The transverse-field Ising model on a strip of 9 edge-sharing triangles, at Γ = 0.5

With Pauli matrices on 11 sites, H = C − Γ Σ Xᵢ and C = Σ J ZᵢZⱼ over 19 bonds:
J = −1 on the path 1–2–…–11, 1–3, 2–4, 3–5, 4–6, 5–7, 6–8, 7–9, 8–10, 9–11
Bound the lowest energy E₀.

Bounds are rounded outwards (lower ones down, upper ones up), and the values g(b) are rounded down before they are summed. Errors come from the printed bounds.

C is least, −19, in 2 configurations, such as all up. So −19 − 11×0.5 = −24.5 ≤ E₀ ≤ −19. Give each site half of its bonds' energy, of size at most ½Σ|J|. Xᵢ anticommutes with that, so E₀ ≥ −2×√(0.5² + 1²) − 2×√(0.5² + 1.5²) − 7×√(0.5² + 2²) ≥ −19.830.

No off-diagonal element is positive, so E₀ ≥ min Hψ/ψ over configurations, for any ψ > 0 (Barta). Take ψ = r^(C/2) with r = 0.52. If flipping site i raises C by 2bᵢ, then Hψ/ψ = Σ g(bᵢ) with g(b) = −b/2 − 0.5×0.52ᵇ, which is at least −2.037 at b = 4, −1.571 at 3, −1.136 at 2, −0.76 at 1, −0.5 at 0, −0.462 at −1, −0.85 at −2, −2.056 at −3, −4.839 at −4. The worst configuration at each value of C:
C | configurations | down spins of the worst | Hψ/ψ
−19 | 2 | {} | 7g(4) + 2g(3) + 2g(2) ≥ −19.673
−15 | 4 | {1} | 6g(4) + g(3) + 2g(2) + g(1) + g(−2) ≥ −17.675
−13 | 20 | {2} | 5g(4) + g(3) + 3g(2) + g(0) + g(−3) ≥ −17.72
−11 | 20 | {3} | 4g(4) + g(3) + 3g(2) + g(1) + g(0) + g(−4) ≥ −19.226
−9 | 48 | {1,10} | 4g(4) + 3g(2) + g(1) + g(0) + g(−2) + g(−3) ≥ −15.722
−7 | 110 | {1,4} | 3g(4) + g(3) + 3g(2) + g(0) + g(−1) + g(−2) + g(−4) ≥ −17.741
−5 | 152 | {2,5} | 2g(4) + g(3) + 3g(2) + 3g(0) + g(−3) + g(−4) ≥ −17.448
−3 | 234 | {3,6} | g(4) + g(3) + 3g(2) + g(1) + 3g(0) + 2g(−4) ≥ −18.954
−1 | 336 | {1,4,10} | g(4) + 4g(2) + 2g(0) + g(−1) + g(−2) + g(−3) + g(−4) ≥ −15.788
1 | 384 | {1,4,7} | g(3) + 3g(2) + 3g(0) + g(−1) + g(−2) + 2g(−4) ≥ −17.469
3 | 372 | {2,5,8} | 2g(2) + g(1) + 5g(0) + g(−3) + 2g(−4) ≥ −17.266
5 | 256 | {3,6,9} | 2g(1) + 6g(0) + 3g(−4) ≥ −19.037
7 | 96 | {1,4,7,10} | 6g(0) + g(−1) + g(−2) + g(−3) + 2g(−4) ≥ −16.046
9 | 14 | {2,3,6,9,10} | 2g(0) + 2g(−1) + 6g(−2) + g(−4) ≥ −11.863
So Barta's bound is E₀ ≥ −19.673.

The eigenvector certifies −19.42740 ≤ E₀ ≤ −19.42739. It has mean X ≈ 0.16, and weight ≈ 0.93 on the 2 minima of C. Optimized Barta and Rayleigh bounds, with sizes counted after symmetry, and errors from that upper end relative to the 0.42739 that it gains below −19:
  log ψ ∝ C (1 parameter): −19.653 (53%) and −19.220 (49%)
  a weight per bond (10 parameters): −19.490 (15%) and −19.301 (30%)
  + ZᵢZⱼ at distance 2 (18 parameters, 0.1 s): −19.451 (5.5%) and −19.393 (8.0%)
  + all ZᵢZⱼ (30 parameters): −19.441 (3.2%) and −19.4187 (2.0%)
  + any function of each bᵢ (39 parameters, 0.5 s): −19.4293 (0.45%) and −19.4253 (0.49%)
Minimizing ⟨H⟩ subject only to ⟨O†O⟩ ≥ 0 needs no enumeration. It gives −19.499 (17%; 96 moments) with O spanned by 1 and single Paulis, −19.499 (17%; 242 moments) with bond ZZ too and −19.42789 (0.12%; 1772 moments, 3 s) with all bond strings.

The two simple lower bounds at other fields, each retuned:
Γ | anticommutation ≥ | r | Barta ≥ | E₀ ≤
0.25 | −19.22 | 0.43 | −19.20 | −19.10
1 | −22.09 | 0.63 | −21.40 | −20.71
3 | −38.28 | 0.8327 | −36.73 | −35.17
10 | −111.71 | 0.9493 | −110.99 | −110.51